Spin conditions in density-matrix bounds: KO at 3.3 Å, (5e, 7o)

The bond is stretched from 2.30 to 3.3 Å. H is the Coulomb Hamiltonian of 5 electrons in the 7 natural orbitals of a ²B₂ CASSCF/def2-TZVP solution, with 11 inner orbitals (7 a₁, 2 b₁, 2 b₂) kept full. This finite model is defined by its integrals in double precision, and its lower bounds say nothing about the continuum.

Orbitals (C2v labels; main atomic weights; outer means beyond the valence shells):
1 (b₁): O 2pπ
2 (a₁): σ on O; O 2p 83%, O 2s 10%
3 (b₂): O 2pπ
4 (a₁): partly outer O pσ
5 (b₁), 6 (b₂): outer O pπ
7 (a₁): outer O d

The determinant Φ with occupations |2210000⟩ and unpaired spins up lies at −673.9561 hartree. E is H's lowest doublet eigenvalue, in millihartree (mEh) from there, and −E will be called the correlation energy. How much does each way of imposing the spin tighten the lower bound, and can the bounds order the doublet and the quartet of this H?

Energy bounds are rounded outwards (lower ones down, upper ones up). The gaps and percentages that follow come from the printed numbers.

⟨H⟩ is linear in the one- and two-electron density matrices (the moments), so its minimum under conditions that every state obeys is a lower bound, here certified in interval arithmetic. The minimizing moments are called the optimum. With annihilators a, occupations n = a†a and their total N, ⟨B†B⟩ ≥ 0 for any linear combination B of monomials aa (D), a†a† (Q) or a†a (G). For aaa (T1) or a†aa (T2), the three-electron terms cancel in ⟨B†B + BB†⟩ ≥ 0. T2′ is ⟨B†B + CC†⟩ ≥ 0, where C is of type a†aa and B adds single annihilators to it.

Full CI (124 ²B₂ functions) gives a state Ψ with the leading weights |2210000⟩ 0.964, |1111100⟩ 0.0097, |2012000⟩ 0.0085, |0210200⟩ 0.0052, |2101010⟩ 0.0043, |1200110⟩ 0.0041 and occupations 1.972, 1.966, 0.991, 0.034, 0.026, 0.009, 0.002. Another doublet lies only about 8.3 mEh higher, so an optimum may resemble a mixture of states more than Ψ. Ψ proves E ≤ −83.099 and is numerically exact, so a lower bound's gap to that is its own slack. The lowest quartet (⁴B₂, led by |2111000⟩ 0.931, |1210100⟩ 0.051) is at most 488.075 and the lowest sextet (⁶B₂, led by |1111100⟩ 0.995, |1101110⟩ 0.0041) is at most 1158.3.

With only ⟨X(N − 5)⟩ = 0, for X = 1 or a†a, every spin is admitted. ⟨X(S_z − 1/2)⟩ = 0 admits every S ≥ 1/2. ⟨S²⟩ = 3/4 can also be put on spin-averaged moments. One can also fix ⟨S²⟩ together with any S_z of the doublet. In the top component, S_z = 1/2, which is Ψ's and has 3 ↑ and 2 ↓ electrons, ⟨S₋S₊⟩ = 3/4 − 1/2×3/2 = 0, so ⟨XS₊⟩ = 0 as well.

Lower bounds on E, with gaps over the correlation energy:
imposed | moments | DQG | DQG+T1 | DQG+T1+T2′ | seconds | ⟨S²⟩ at DQG
no spin | 209 | −95.27 (15%) | −92.61 (11%) | −83.619 (0.63%) | 0.06/0.1/0.7 | 0.80
S², averaged | 209 | −94.75 (14%) | −92.53 (11%) | −83.546 (0.54%) | 0.06/0.1/0.7 | 0.75
S_z = 1/2 alone | 503 | −88.85 (6.9%) | −86.53 (4.1%) | −83.364 (0.32%) | 0.2/0.4/2.9 | 0.77
S², S_z = 1/2, S₊ | 503 | −88.28 (6.2%) | −86.32 (3.9%) | −83.359 (0.31%) | 0.3/0.4/2.8 | 0.75

The top component closes 56% of the averaged DQG gap.

With S_z = 1/2 alone, the DQG optimum breaks ⟨XS₊⟩ = 0 for X = a†₃↓a₃↑.
term of XS₊ | Ψ | that optimum
a†₁↑a†₃↓a₃↑a₁↓ | 0.000 | 0.003
a†₂↑a†₃↓a₃↑a₂↓ | 0.000 | 0.000
n₃↓ − n₃↑n₃↓ | 0.001 | 0.007
a†₃↓a†₄↑a₄↓a₃↑ | 0.000 | 0.001
a†₃↓a†₅↑a₅↓a₃↑ | 0.000 | 0.000
a†₃↓a†₆↑a₆↓a₃↑ | 0.000 | −0.001
a†₃↓a†₇↑a₇↓a₃↑ | 0.000 | 0.000
sum | 0.001 (0 before rounding) | 0.010

Even in the top component, the DQG optimum violates T1, for example on orbitals 1, 3 [O 2pπ] and 5 [outer O pπ]. Take B₁ = a₅↓a₅↑a₃↓ and B₂ = a₃↓a₁↓a₁↑ (braces are anticommutators).
rounded mean of | Ψ | DQG
{B₁†, B₁} = n₃↓n₅↑n₅↓ + (1−n₃↓)(1−n₅↑)(1−n₅↓) = 1 − n₃↓ − n₅↑ − n₅↓ + n₃↓n₅↑ + n₃↓n₅↓ + n₅↑n₅↓ | 0.9786 | 0.8097
{B₂†, B₂} = n₁↑n₁↓n₃↓ + (1−n₁↑)(1−n₁↓)(1−n₃↓) | 0.0075 | 0.0050
{B₁†, B₂} = [n₃↓ + (1−n₃↓)]a†₅↑a†₅↓a₁↓a₁↑ = a†₅↑a†₅↓a₁↓a₁↑ | −0.0730 | −0.0701
In the last column the cross term's size exceeds the Cauchy–Schwarz limit √(0.8097×0.0050) = 0.0636. For B = B₁ + 10B₂, ⟨B†B + BB†⟩ = 0.8097 + 100×0.0050 − 20×0.0701 = −0.0923, against 0.2686 in Ψ. Alone, this 2×2 block gains next to nothing.

There too, the DQG optimum violates T2, for example on orbitals 1, 3 [O 2pπ] and 5 [outer O pπ]. Take B₁ = a†₁↑a₅↓a₃↓ and B₂ = a†₅↑a₃↓a₁↓.
rounded mean of | Ψ | DQG
{B₁†, B₁} = (1−n₁↑)n₃↓n₅↓ + n₁↑(1−n₃↓)(1−n₅↓) = n₁↑ − n₁↑n₃↓ − n₁↑n₅↓ + n₃↓n₅↓ | 0.9780 | 0.8091
{B₂†, B₂} = n₁↓n₃↓(1−n₅↑) + (1−n₁↓)(1−n₃↓)n₅↑ | 0.0069 | 0.0052
{B₁†, B₂} = [n₃↓ + (1−n₃↓)]a†₅↑a†₅↓a₁↓a₁↑ = a†₅↑a†₅↓a₁↓a₁↑ | −0.0730 | −0.0701
In the last column the cross term's size exceeds the Cauchy–Schwarz limit √(0.8091×0.0052) = 0.0649. For B = B₁ + 10B₂, ⟨B†B + BB†⟩ = 0.8091 + 100×0.0052 − 20×0.0701 = −0.0729, against 0.2080 in Ψ. Alone, this 2×2 block gains next to nothing.

With averaged moments, the DQG optimum violates T1, for example on orbitals 3 [O 2pπ] and 6 [outer O pπ]. For B = a₆↑a₃↓a₃↑, {B†, B} = n₃↑n₃↓n₆↑ + (1−n₃↑)(1−n₃↓)(1−n₆↑) = 1 − n₃↑ − n₃↓ − n₆↑ + n₃↑n₃↓ + n₃↑n₆↑ + n₃↓n₆↑ has the mean 0.005 in the averaged Ψ, but −0.002 in that optimum.

The quartet is bounded with averaged moments and ⟨S²⟩ = 15/4. With the top component's bounds and the two trial energies, that encloses its height above the doublet.
conditions | quartet ≥ | at least | at most
DQG | 341.1 | 341.1 − (−83.099) = 424.199 | 488.075 − (−88.28) = 576.355
DQG+T1 | 368.2 | 368.2 − (−83.099) = 451.299 | 488.075 − (−86.32) = 574.395
DQG+T1+T2′ | 372.7 | 372.7 − (−83.099) = 455.799 | 488.075 − (−83.359) = 571.434
DQG proves that the doublet is the lower of the two in these orbitals, and the last rung pins the splitting to a width of 115.635, or 20% of the trial energies' difference.